⁶⁰Ni in the p3/2–f5/2–p1/2–g9/2 shell model with a Gaussian force

⁶⁰Ni is modelled as four neutrons outside an inert ⁵⁶Ni core, in the finite basis of the orbits 1p3/2, 0f5/2, 1p1/2 and 0g9/2 at ε = 0, 0.8, 1.1 and 3.5 MeV. They interact only through the force v exp(−r₁₂²/(0.8 b)²), for oscillator orbitals of length b, with v = −40 MeV in spin singlets and 0 MeV in triplets. Bound the ground-state energy E, the lowest of 701 levels.

Bounds are rounded outwards (lower ones down, upper ones up). Gaps come from the printed numbers, and each set of other percentages is rounded to sum to 100%, counting any unlisted rest.

Some diagonal elements of the interaction V, in MeV:
p3/2–p3/2, J = 0, 2: −1.57, −0.46
p3/2–f5/2, J = 1…4: 0, −0.16, −0.06, −0.63
p3/2–p1/2, J = 1, 2: 0, −0.92
f5/2–f5/2, J = 0, 2, 4: −1.43, −0.47, −0.20
f5/2–p1/2, J = 2, 3: −0.57, −0.05
p1/2–p1/2, J = 0: −0.78
Between J = 0 pairs in p3/2, f5/2, p1/2, g9/2, V ≈ [−1.57, −0.59, −1.11, −0.74; −0.59, −1.43, −0.42, −1.39; −1.11, −0.42, −0.78, −0.52; −0.74, −1.39, −0.52, −1.63].

Average over all determinants of (p3/2)⁴. Pair counts times means of the unrounded V are 6·(−0.645) for p3/2–p3/2. With Σε = 0, this centroid gives E ≤ −3.87.

H is the sum over 6 pairs of V + (ε₁ + ε₂)/3, whose lowest eigenvalues are at least −3.047 (J = 0⁺), −1.422 (J = 2⁺), −0.868 (J = 0⁺) and −0.460 (J = 4⁺). So E ≥ 6·(−3.047) ≥ −18.29. By Yang's bound one pair state holds at most 4·20/(2·22) = 20/11 pairs, so filling the multiplets gives E ≥ (20/11)·(−3.047) + (46/11)·(−1.422) ≥ −11.49.

Minimizing ⟨H⟩ over two-body density matrices that obey necessary conditions gives a lower bound. Coupled to good angular momentum, the matrix has 65 entries. D, Q and G require ⟨O†O⟩ ≥ 0 for O = aa, a†a† and a†a, and T1 and T2 require ⟨O†O + OO†⟩ ≥ 0 for a†a†a† and a†a†a, in blocks labelled by the rank and parity of O. Where a row's optimum clearly violates a block not yet imposed, one is named.
conditions | blocks, largest size | E ≥ | gap | violated eigenvalue | time
D | 13, 6 | −18.2776 | 998% | G(1⁺): −0.92 | 20 ms
DQ | 26, 6 | −18.2776 | 998% | G(1⁺): −0.92 | 30 ms
DG | 29, 9 | −5.2416 | 4.5% | T2(3/2⁻): −0.017 | 40 ms
DQG | 42, 9 | −5.2416 | 4.5% | T2(3/2⁻): −0.017 | 50 ms
+T1 | 63, 16 | −5.2416 | 4.5% | T2(3/2⁻): −0.017 | 0.1 s
+T2 | 88, 50 | −5.1916 | 0.72% | – | 0.8 s
From above, Hartree–Fock (50 ms) gives −3.8715, seniority 0 (9 states, 3 ms) gives −5.1708 and diagonalization in the better parity sector (365 states, 10 ms) gives −5.1822. So −5.1916 ≤ E ≤ −5.1822 MeV, with the lower bound from the +T2 row, whose own certificate isn't printed. Gaps to that upper bound are shares of 1.3122 MeV, the trial state's gain below the centroid.

In the trial state, the DQG certificate's squares make up its gap of 0.0594 MeV (D 66%, G 34%). Of its 16 G blocks, these matter most. Listed, from unrounded values, are the lowest eigenvalue at the DQ optimum, the MeV lost if the block is dropped, its squares' value in the trial state, and the main transitions in its leading square.
block | eigenvalue | loss | value | transitions
(1⁺) | −0.92 | 2.9 | 0.01 | 89% g9/2→g9/2, 8% p3/2→p3/2
(3⁺) | −0.92 | 0.064 | 0.001 | 93% g9/2→g9/2
(2⁺) | −0.73 | 0.022 | 0.01 | 47% f5/2→p3/2, 21% f5/2→p1/2, 16% p1/2→p3/2
(3⁻) | −0.26 | 0.017 | 0.002 | 65% g9/2→p3/2, 30% g9/2→f5/2
(2⁻) | −0.18 | 0.011 | 0.001 | 90% g9/2→f5/2, 10% f5/2→g9/2
(4⁻) | −0.26 | 0.0092 | 0.002 | 41% g9/2→p1/2, 38% g9/2→f5/2, 14% g9/2→p3/2

The orbits' occupations (uncertified), and the number of pairs in the fullest J = 0 state, with I the total spin:
optimum | p3/2 | f5/2 | p1/2 | g9/2 | pairs | ⟨I²⟩
DQ | 1.84 | 1.01 | 0.60 | 0.56 | 6.00 | −60.0
DQG | 2.91 | 0.54 | 0.45 | 0.11 | 1.41 | 0.0
+T1 | 2.91 | 0.54 | 0.45 | 0.11 | 1.41 | 0.0
+T2 | 2.89 | 0.54 | 0.47 | 0.10 | 1.42 | 0.04
Hartree–Fock | 4.00 | 0 | 0 | 0 | 1.00 | 0
seniority 0 | 2.88 | 0.53 | 0.48 | 0.10 | 1.43 | 0
diagonalization | 2.90 | 0.52 | 0.47 | 0.10 | 1.42 | 0

Neighbouring nuclei, with the same H, have these two lower bounds and upper bound:
nucleus | DQG | +T2 | E ≤
⁵⁸Ni | −2.36 | −2.36 | −2.35
⁵⁹Ni | −3.74 | −3.72 | −2.59
⁶⁰Ni | −5.25 | −5.20 | −5.18
⁶¹Ni | −6.76 | −6.68 | −5.58
⁶²Ni | −8.34 | −8.24 | −8.20
Removing a neutron from ⁶⁰Ni changes E by 1.46 to 2.61 MeV. E(⁵⁹Ni) + E(⁶¹Ni) − 2E(⁶⁰Ni) is between −0.04 and 2.23, which leaves its sign open.